Effective mass along ∇y from the ground state's density, in a rectangular lattice with plane group p2mg

In the infinite continuum, H = −∇² + (∇²√ρ)/√ρ has ground state √ρ, where

ρ = 1 + 0.1 C₁ − 0.25 C₂ + 0.35 C₃
C₁ = cos y
C₂ = sin x sin y
C₃ = sin x sin 2y

The coordinates are the phases of the reciprocal basis vectors, in which ∇² = ∂x² + 0.5∂y². For small k along ∇y the lowest band is φ|k|². Bound φ = m/m*, which is also a mean-field condensate's superfluid fraction at this density.

Bounds are rounded outwards (lower ones down, upper ones up). Percentages come from the printed numbers.

For periodic u, the state √ρ exp(iκ(y + u)) has energy κ²J, where J = ⟨ρ|∇(y + u)|²⟩ is a mean over the cell. The best u is exact to order κ², so φ = min J/0.5. Subdividing the cell proves 0.39 ≤ ρ ≤ 1.48, so φ ≥ 0.39. By Cauchy–Schwarz, any conserved current also gives a lower bound. A uniform one gives φ ≥ 1/⟨1/ρ⟩ ≥ 0.93, and straight streamlines (Leggett) the mean of each line's harmonic mean, φ ≥ 0.93. At fixed y, ρ averages to 1 + 0.1 cos y, so the best u(y) gives the harmonic mean of that, φ ≤ 0.995.

Any u has a residual r = ∇·ρ∇(y + u), and correcting it would lower J by exactly ⟨r (−∇·ρ∇)⁻¹ r⟩. Replacing ρ there by its extremes puts the minimum between J − R/0.39 and J − R/1.48, where R = ⟨r (−∇²)⁻¹ r⟩. These twelve waves are needed, with −∇²f = tf:

wave | t | mean square
f₁ = sin y | 0.5 | 1/2
f₂ = sin x cos y | 1.5 | 1/4
f₃ = sin x cos 2y | 3 | 1/4
f₄ = sin x | 1 | 1/2
f₅ = sin 2y | 2 | 1/2
f₆ = cos 2x sin y | 4.5 | 1/4
f₇ = sin 3y | 4.5 | 1/2
f₈ = sin x cos 3y | 5.5 | 1/4
f₉ = cos 2x sin 2y | 6 | 1/4
f₁₀ = sin 4y | 8 | 1/2
f₁₁ = cos 2x sin 3y | 8.5 | 1/4
f₁₂ = cos 2x sin 4y | 12 | 1/4

∇y·∇C₁ = −0.5 f₁, ∇y·∇C₂ = 0.5 f₂ and ∇y·∇C₃ = f₃. So u = 0 has r = −0.05 f₁ − 0.125 f₂ + 0.35 f₃ and R = 0.05²×(1/2)/0.5 + 0.125²×(1/4)/1.5 + 0.35²×(1/4)/3 ≈ 0.01531, giving 0.921 ≤ φ ≤ 0.980, which gains nothing from below. Next vary u in f₁, f₂ and f₃.

−∇·(C₁∇f₁) = (1/2) f₅
−∇·(C₂∇f₁) = −(1/2) f₃
−∇·(C₃∇f₁) = −(1/4) f₂ − (3/4) f₈
−∇·(C₁∇f₂) = f₃ + (1/2) f₄
−∇·(C₂∇f₂) = (1/4) f₅ − (3/4) f₉
−∇·(C₃∇f₂) = −(1/8) f₁ − (3/8) f₆ + (3/8) f₇ − (7/8) f₁₁
−∇·(C₁∇f₃) = f₂ + 2 f₈
−∇·(C₂∇f₃) = −(1/4) f₁ + (3/4) f₆ + (3/4) f₇ − (5/4) f₁₁
−∇·(C₃∇f₃) = f₁₀ − (3/2) f₁₂

With coefficients c₁, c₂ and c₃, J = 0.5 + 0.05 c₁ + 0.0625 c₂ − 0.175 c₃ + 0.25 c₁² − 0.04375 c₁c₂ + 0.0625 c₁c₃ + 0.375 c₂² + 0.05 c₂c₃ + 0.75 c₃². Near its minimum, u = −0.12 f₁ − 0.1 f₂ + 0.13 f₃ has J ≈ 0.48288 and
r = −0.0025 f₁ + 0.0015 f₂ − 0.015 f₃ + 0.005 f₄ − 0.00025 f₅ + 0.01125 f₆ + 0.0375 f₇ − 0.0575 f₈ + 0.01875 f₉ − 0.0455 f₁₀ − 0.07125 f₁₁ + 0.06825 f₁₂.
Then R ≈ 0.000742 (its largest parts being 21% from f₇, 20% from f₈ and 20% from f₁₁), so 0.9619 ≤ φ ≤ 0.9648. The best u has the symmetry of ∇y·∇ρ, and all such waves up to a cutoff give:

symmetrized waves in u | J/0.5 ≤ | φ ≥ | φ ≤ | width/(1 − φ) | time
5 with t ≤ 3 | 0.9657 | 0.9622 | 0.9648 | 7.2% | 1 ms
11 with t ≤ 8.5 | 0.96439 | 0.96357 | 0.96418 | 1.7% | 0.9 ms
25 with t ≤ 19 | 0.964023 | 0.963981 | 0.964012 | 0.086% | 0.9 ms
56 with t ≤ 48 | 0.96400211 | 0.96400169 | 0.96400200 | 0.00086% | 1 ms

So 1.03734224 ≤ m*/m ≤ 1.03734258. Second order in ρ − 1 gives 1 − 0.01531/0.5, which is provably too high, by about 15% of 1 − φ. Along ∇x, φ lies in [0.9774, 0.9775], so that direction is lighter.

Changing the modulation gives:

ρ | second order | certified φ
1 + 0.05 C₁ − 0.125 C₂ + 0.175 C₃ | 0.9923 | [0.9918, 0.9919]
1 − 0.05 C₁ + 0.125 C₂ − 0.175 C₃ | 0.9923 | [0.9926, 0.9927]
1 − 0.25 C₂ + 0.35 C₃ | 0.9744 | [0.9731, 0.9732]
1 + 0.1 C₁ + 0.35 C₃ | 0.9746 | [0.9737, 0.9738]
1 + 0.1 C₁ − 0.25 C₂ | 0.9898 | [0.9896, 0.9897]